How strongly is ⁷⁹Br⁻–¹³²Xe bound?

Let ρ = r/(3.9 Å) > 0 be the scaled separation in ⁷⁹Br⁻–¹³²Xe, and u = 1/ρ. At rotational quantum number J, in cm⁻¹,

H = −B d²/dρ² + BJ(J + 1)u² + V, B = 0.02244, V = −1150u⁴ + 1343u⁶ − 8470u⁸ + 13169u¹⁰ − 7163u¹² + 1410u¹⁴.

B belongs to the reduced mass 49.38 daltons. V was fitted to counterpoise-corrected CCSD(T) energies in a diffuse triple-zeta basis from 3.4 to 9.2 Å (rms error 0.1% of the depth), so its coefficients are not the true long-range constants. The rounded numbers define H, whose continuum starts at 0.

Bound the lowest energy E at J = 0, and find the highest J at which H has a negative eigenvalue. All claims are about this model, not about experiment.

Bounds, including the tabulated min U and any figure marked "at least" or "at most", are rounded outwards (lower ones down, upper ones up). The percentages below come from the printed numbers.

V is lowest at u = 0.9730 (r = 4.008 Å), so E ≥ −876.24. The harmonic quantum there is 39.27. For any W(u), H = B(−d/dρ + W)(d/dρ + W) + U at J = 0, with U = V − 0.02244(W² + u² dW/du), so E ≥ min U. The wall 1410u¹⁴ keeps U bounded below only if W has degree at most 7, with a top coefficient of at most 251 in size. With a constant and one power, the bounds and their slack (the distance to the best upper bound below, −856.72728) are:

W | min U | slack/zero-point energy (19.5)
197 − 200u | −873 | 83%
196 − 210u² | −868 | 58%
196 − 215u³ | −863.4 | 34%
195.6 − 221u⁴ | −859.1 | 12%
145 − 168u⁵ | −860.4 | 19%
96 − 114u⁶ | −863.7 | 36%
63 − 76u⁷ | −867 | 53%

The best of these has U ≈ −858.540 + 790.055u⁴ + 19.837u⁵ + 1343.000u⁶ − 9565.992u⁸ + 13169.000u¹⁰ − 7163.000u¹² + 1410.000u¹⁴, with minima −858.54 at u = 0 and −859.07 at u = 0.97. Each row below adds the power for which the search found the highest bound (the time is for its last solution alone):

added | W | min U | slack | time
u | 180.935 + 43.427u − 251.57u⁴ | −857.61 | 4.5% | 300 ms
u⁵ | 31.351023 + 326.414603u − 602.39258u⁴ + 216.129636u⁵ | −856.72758 | 0.0015% | 700 ms

From above, ρ^921 exp(−892.9ρ) has ⟨uⁿ⟩ = 1785.8ⁿ(1842 − n)!/1842!. Its kinetic energy is 9.7180 and ⟨V⟩ = −1019.2627 + 1124.2821 − 6711.8089 + 9899.4898 − 5119.2553 + 960.1339, so E ≤ −856.703. With the same exponential, Ritz's method gives −856.72722 with ρ^920 to ρ^923 and −856.72728 with ρ^918 to ρ^927. The dissociation energy of ⁷⁹Br⁻–¹³²Xe thus lies in [856.72728, 856.72758] cm⁻¹, at least 97.7% of the well's depth. The harmonic level, min V plus half the quantum or −856.605, is too high by at least 0.12.

Rotation unbinds the pair once 0.02244J(J + 1) + U/u² ≥ 0 everywhere. With W = 0, V/u² ≥ −983.163, which rules out J ≥ 209. With W = 204.006u − 273.9u⁴,

U/u² ≈ −938.4959 − 1150.0000u² + 2532.3559u³ + 1343.0000u⁴ − 10153.4760u⁶ + 13169.0000u⁸ − 7163.0000u¹⁰ + 1410.0000u¹² ≥ −969.3678,

and 0.02244·208·209 = 975.51168 rules out J ≥ 208. At J = 207, 60 powers of ρ give an energy of at most −1.56. So the last bound rotational level of ⁷⁹Br⁻–¹³²Xe has J = 207.

Gaps and ratios use the printed bounds unless stated. Intermediate decimals and uncertified values are each rounded from full precision, but the harmonic level uses the printed min V and quantum. The final lower bound is that of the W with 4 adjustable terms.